Landau levels with both Rashba and Dresselhaus coupling

An electron in the continuum plane has H = ½π² + 0.2(σ_xπ_y − σ_yπ_x) + 0.3(σ_xπ_x − σ_yπ_y) + 0.25σ_z, with π = p + 0.25(−y, x) for a field B = 0.5, Pauli matrices σ and ħ = m = e = 1. With n the Landau index, the parity (−1)ⁿσ_z is conserved. Enclose E, the second Landau level of parity +1.

Bounds, including intermediate ones, are rounded outwards (lower ones down, upper ones up). Relative gaps come from the printed numbers.

The state (n, σ_z) has energy ½(n + ½) + 0.25σ_z. The Rashba term joins (n, ↑) to (n + 1, ↓), with the squared element 2·0.5·0.2²(n + 1) = 0.04(n + 1). The Dresselhaus term joins (n, ↓) to (n + 1, ↑), with 0.09(n + 1). The sector is a chain with energies aᵢ and bonds bᵢ from i to i + 1:
i | n, spin | aᵢ | bᵢ²
0 | 0, ↑ | 0.5 | 0.04
1 | 1, ↓ | 0.5 | 0.18
2 | 2, ↑ | 1.5 | 0.12
3 | 3, ↓ | 1.5 | 0.36
4 | 4, ↑ | 2.5 | 0.2
5 | 5, ↓ | 2.5 | 0.54
6 | 6, ↑ | 3.5 | 0.28
7 | 7, ↓ | 3.5 | 0.72
8 | 8, ↑ | 4.5 | 0.36
9 | 9, ↓ | 4.5 | 0.9

Cutting the chain gives upper bounds. For lower bounds, Cauchy–Schwarz trades each bond b of the tail for shifts −w and −b²/w of its two sites. If the tail then stays above ε, there are at most as many levels below ε as negative pivots dᵢ = aᵢ − ε − bᵢ²/dᵢ₊₁.

Keep 4 sites, with w alternating between 0.21 and 0.12 from b₃ on. Site 4 becomes 2.5 − 0.12 − 0.36/0.21 ≥ 0.6657, and site 5 becomes 2.5 − 0.21 − 0.2/0.12 ≥ 0.6233. Every two sites these rise by 0.14 and 0.33. At ε = 0.6102:
  d₃ = 0.8898 − 0.21 ≈ 0.6798
  d₂ = 0.8898 − 0.12/0.6798 ≈ 0.71328
  d₁ = −0.1102 − 0.18/0.71328 ≈ −0.36256
  d₀ = −0.1102 + 0.04/0.36256 ≈ 0.00013
With one negative pivot, E ≥ 0.6102. The plain cut at ε = 0.6134 has
  d₃ = 0.8866
  d₂ = 0.8866 − 0.12/0.887 ≈ 0.751
  d₁ = −0.1134 − 0.18/0.751 ≈ −0.353
  d₀ = −0.1134 + 0.04/0.353 ≈ −0.000086
With two negative pivots, E ≤ 0.6134.

Keep 8 sites, with w alternating between 0.19 and 0.098 from b₇ on. Site 8 becomes 4.5 − 0.098 − 0.72/0.19 ≥ 0.612526315, and site 9 becomes 4.5 − 0.19 − 0.36/0.098 ≥ 0.636530612. Every two sites these rise by 0.053 and 0.18. At ε = 0.610419292:
  d₇ = 2.889580708 − 0.19 ≈ 2.6995807
  d₆ = 2.889580708 − 0.28/2.6995807 ≈ 2.785860897
  d₅ = 1.889580708 − 0.54/2.785860897 ≈ 1.6957447557
  d₄ = 1.889580708 − 0.2/1.6957447557 ≈ 1.77163842964
  d₃ = 0.889580708 − 0.36/1.77163842964 ≈ 0.68637897452
  d₂ = 0.889580708 − 0.12/0.68637897452 ≈ 0.71475017785
  d₁ = −0.110419292 − 0.18/0.71475017785 ≈ −0.36225553574
  d₀ = −0.110419292 + 0.04/0.36225553574 ≈ 0.00000000061
With one negative pivot, E ≥ 0.610419292. The plain cut at ε = 0.610419364 has
  d₇ = 2.889580636
  d₆ = 2.889580636 − 0.28/2.88958064 ≈ 2.792680762
  d₅ = 1.889580636 − 0.54/2.792680762 ≈ 1.6962180407
  d₄ = 1.889580636 − 0.2/1.6962180407 ≈ 1.77167126633
  d₃ = 0.889580636 − 0.36/1.77167126633 ≈ 0.68638266872
  d₂ = 0.889580636 − 0.12/0.68638266872 ≈ 0.71475104681
  d₁ = −0.110419364 − 0.18/0.71475104681 ≈ −0.362255301566
  d₀ = −0.110419364 + 0.04/0.362255301566 ≈ −0.000000000013
With two negative pivots, E ≤ 0.610419364.

In exact arithmetic, with gaps relative to the cyclotron energy 0.5:
sites | first w | lower | upper | relative gap | seconds
2 | 0.26 | 0.608 | 0.701 | 0.19 | 0.04
3 | 0.18 | 0.610 | 0.623 | 0.026 | 0.04
4 | 0.21 | 0.6102 | 0.6134 | 0.0064 | 0.04
5 | 0.12 | 0.61041 | 0.61066 | 5.0e-4 | 0.04
6 | 0.2 | 0.610418 | 0.610446 | 5.6e-5 | 0.04
8 | 0.19 | 0.610419292 | 0.610419364 | 1.4e-7 | 0.04
10 | 0.19 | 0.61041929247 | 0.61041929258 | 2.2e-10 | 0.04

The eigenstate's weights on sites 0 to 7 are about 0.6930, 0.2112, 0.0744, 0.0190, 0.0022, 1.5e-4, 1.1e-5 and 4.0e-7 (uncertified). They give ⟨σ_z⟩ ≈ 0.539.

The first three levels of each parity:
parity | level | lower | upper
+1 | 1 | 0.20998 | 0.20999
+1 | 2 | 0.61041 | 0.61042
+1 | 3 | 1.06565 | 1.06566
−1 | 1 | −0.08949 | −0.08948
−1 | 2 | 0.62687 | 0.62688
−1 | 3 | 1.18817 | 1.18818
The ground level has parity −1, and the first gap lies between 0.29946 and 0.29948, against 0.5 without spin–orbit coupling.